Delsarte–Yudin and Cohn–Woo three-point bounds for 35 particles on the sphere S¹¹ with the Riesz repulsion 1/√r

N = 35 classical particles lie on the unit sphere in ℝ¹², and r is the chord between two. The energy E sums 1/√r over all 595 pairs, and E₀ is its minimum.

Bounds are rounded outwards (lower ones down, upper ones up). The percentages that pairs and triples leave or close come from the printed bounds.

With t = x·y = 1 − r²/2, a pair has f(t) = 1/(2 − 2t)^(1/4). The zonal polynomials of S¹¹ are P₁ = t, P₂ = (12t² − 1)/11, P₃ = (14t³ − 3t)/11, P₄ = (224t⁴ − 84t² + 3)/143, … By the addition theorem, each structure factor S_k = 1 + (2/35) Σ_pairs P_k(t) is a sum of squares. For h = Σ c_k P_k,
E = 612.5 c₀ − 17.5 h(1) + Σ_pairs (f − h) + 17.5 Σ_(k≥1) c_k S_k,
so E₀ ≥ 612.5 c₀ − 17.5 h(1) if h ≤ f and c₁, c₂, … ≥ 0.

Where should h touch f? The uniform moments are ⟨t^j⟩ = 0, 1/12, 0, 1/56, … If S₁ to S_m vanished, a particle's 34 partners would have Σ t^j = 35⟨t^j⟩ − 1 = −1, 23/12, −1, −3/8, … up to j = m. Rule m, the Gauss or Radau quadrature for these sums, puts w partners at each root t of a polynomial. As f's derivatives are nonnegative, its Hermite interpolant there is an h ≤ f. Each has c_k ≥ 0, and proves E₀ ≥ 17.5 Σ w f. The last column is the rule's own 1 + Σ w P_(m+1)(t), which no real configuration can make negative. All entries are calculated from the unrounded t and w.
m | polynomial | t (w) | f(t) | lower bound | S_(m+1)
1 | 34t + 1 | −1/34 (34) | 0.8348 | 496.72 | −2.1
2 | (t + 1)(36t − 1) | −1 (1.89), 1/36 (32.11) | 0.7071, 0.8468 | 499.243 | −1.1
3 | 24t² + 12t − 1 | −0.573 (5.38), 0.073 (28.62) | 0.7509, 0.8569 | 499.885 | 1.5
At m = 4, the rule has a root outside (−1, 1). Rule 3 has S₅ = 1.3, S₆ = 0.75, S₇ = 0.93, S₈ = 1.1, S₉ = 1.0, and nothing negative up to k = 16, so by duality those degrees add nothing.

For an explicit h of degree 3, round the nodes to −0.6, −0.6, 0.1, 0.1 (doubled where h is tangent). Calculated unrounded and shown to 6 decimals, f's divided differences are
order 0: 0.747674, 0.747674, 0.86334, 0.86334
order 1: 0.116824, 0.165237, 0.239817
order 2: 0.069161, 0.106543
order 3: 0.053403
h = 0.747674 + 0.116824(t + 0.6) + 0.069161(t + 0.6)² + 0.053403(t + 0.6)²(t − 0.1)
= 0.840744 + 0.212634t + 0.127904t² + 0.053403t³
= 0.851403 + 0.224077 P₁ + 0.117246 P₂ + 0.04196 P₃.
Here f − h = (t + 0.6)²(t − 0.1)² f⁽⁴⁾(ξ)/24 ≥ 0, h(1) = 1.23469 and E₀ ≥ 499.87.

Could real particles follow rule 3? Call its shells A, B. The polynomials ℓ_a = Σ ℓ_ak P_k that are 1 on shell a and 0 on the others are 0.1127 − 1.5492 P₁, 0.8873 + 1.5492 P₁. Sums of their products would be uniform averages, so a pair in shell c, at t, would carry 35 Σ ℓ_ak ℓ_bk P_k(t)/n_k − ℓ_a(1)δ_bc − ℓ_b(1)δ_ac triangles with the other sides a and b, where n_k = 1, 12 counts harmonics. The table uses the unrounded t and ℓ.
ab on c | Gram determinant | count
AA on A | −0.36 | −0.692
AB on A | 0.386 | 5.073
BB on A | 0.655 | 23.546
AA on B | 0.386 | 0.954
AB on B | 0.655 | 4.427
BB on B | 0.985 | 23.192
The count is negative for AA on A. About one particle, each of its B partners would see others at azimuthal cosines −0.581 (×4.427), 0.068 (×23.192), so (from the unrounded values) their structure factors on S¹⁰ would start 0, 0, 0.18, 1.47, 1.33, 0.74.

For three distinct particles x, y, z let u = x·y, v = x·z, p = y·z − uv and q = (1 − u²)(1 − v²). The zonal polynomials of the azimuths about x become Q₀ = 1, Q₁ = p, Q₂ = (11p² − q)/10, Q₃ = (13p³ − 3pq)/10, Q₄ = (65p⁴ − 26p²q + q²)/40, Q₅ = (17p⁵ − 10p³q + pq²)/8, … Averaged over triples, M_k[i, j] = 33⟨u^i v^j Q_k⟩ + ⟨u^(i+j) (1 − u²)^k⟩ is positive semidefinite, by the same addition theorem, and the Gram determinant requires q ≥ p². A semidefinite program adds this up to total degree D, and interval arithmetic verifies its bound.
D | moments | nearest shells t (w) with w > 0.06, uncertified | lower bound | seconds
6 | 22 | −1 (0.1), −0.56 (5.1), −0.003 (6.8), 0.09 (21.9) | 499.909 | 0.1
8 | 40 | −0.67 (3.1), −0.22 (5.3), 0.08 (25.3), 0.41 (0.3) | 499.9962 | 0.5
10 | 66 | −1 (0.1), −0.67 (3), −0.35 (1.1), −0.01 (20.5), 0.19 (9.3) | 500.0125 | 0.95
12 | 101 | −0.66 (3.5), 0.0001 (24.3), 0.23 (6.1) | 500.0196 | 4.3
14 | 146 | −0.66 (3.5), 0 (24.4), 0.23 (6) | no gain | 14
16 | 203 | −0.66 (3.5), 0 (24.4), 0.23 (6) | no gain | 23

The best of 1000 numerical descents has, numerically, 5 kinds of site (16 + 8 + 6 + 3 + 2), with t from −0.807 to 0.318. Its verified energy gives 500.0196 ≤ E₀ ≤ 500.0654. Random positions average 508.004, so the correlation energy (the amount that the upper bound saves) is 7.939. Pairs alone leave 2.3% of the correlation energy. Triples close 13.3% of that at D = 6, 61.6% at D = 8, 70.7% at D = 10, 74.6% at D = 12, 74.6% at D = 14 and 74.6% at D = 16, leaving 0.58%.

At D = 8 the gain over pairs (uncertified) falls to 54% without M₀, 20% without M₁ and 53% without M₂. It stays above 95% without any one of q ≥ p², M₃ and M₄. At D = 14, S₁ to S₅ are 0, 0.0019, 0, 1.8, 1.0 in the relaxed optimum (where 0 means under 10⁻⁴) and 1.8×10⁻⁹, 0.0016, 0.041, 1.8, 0.91 in the trial. On the trial, the certificate's slack comes from penalized triangles (63%), M₁ (12%), pairs off the contacts (9%), M₂ (9%) and smaller terms (7%). No pair's slack can exceed the gap, so interval bounds on it show that a ground state has every r ≥ 0.59.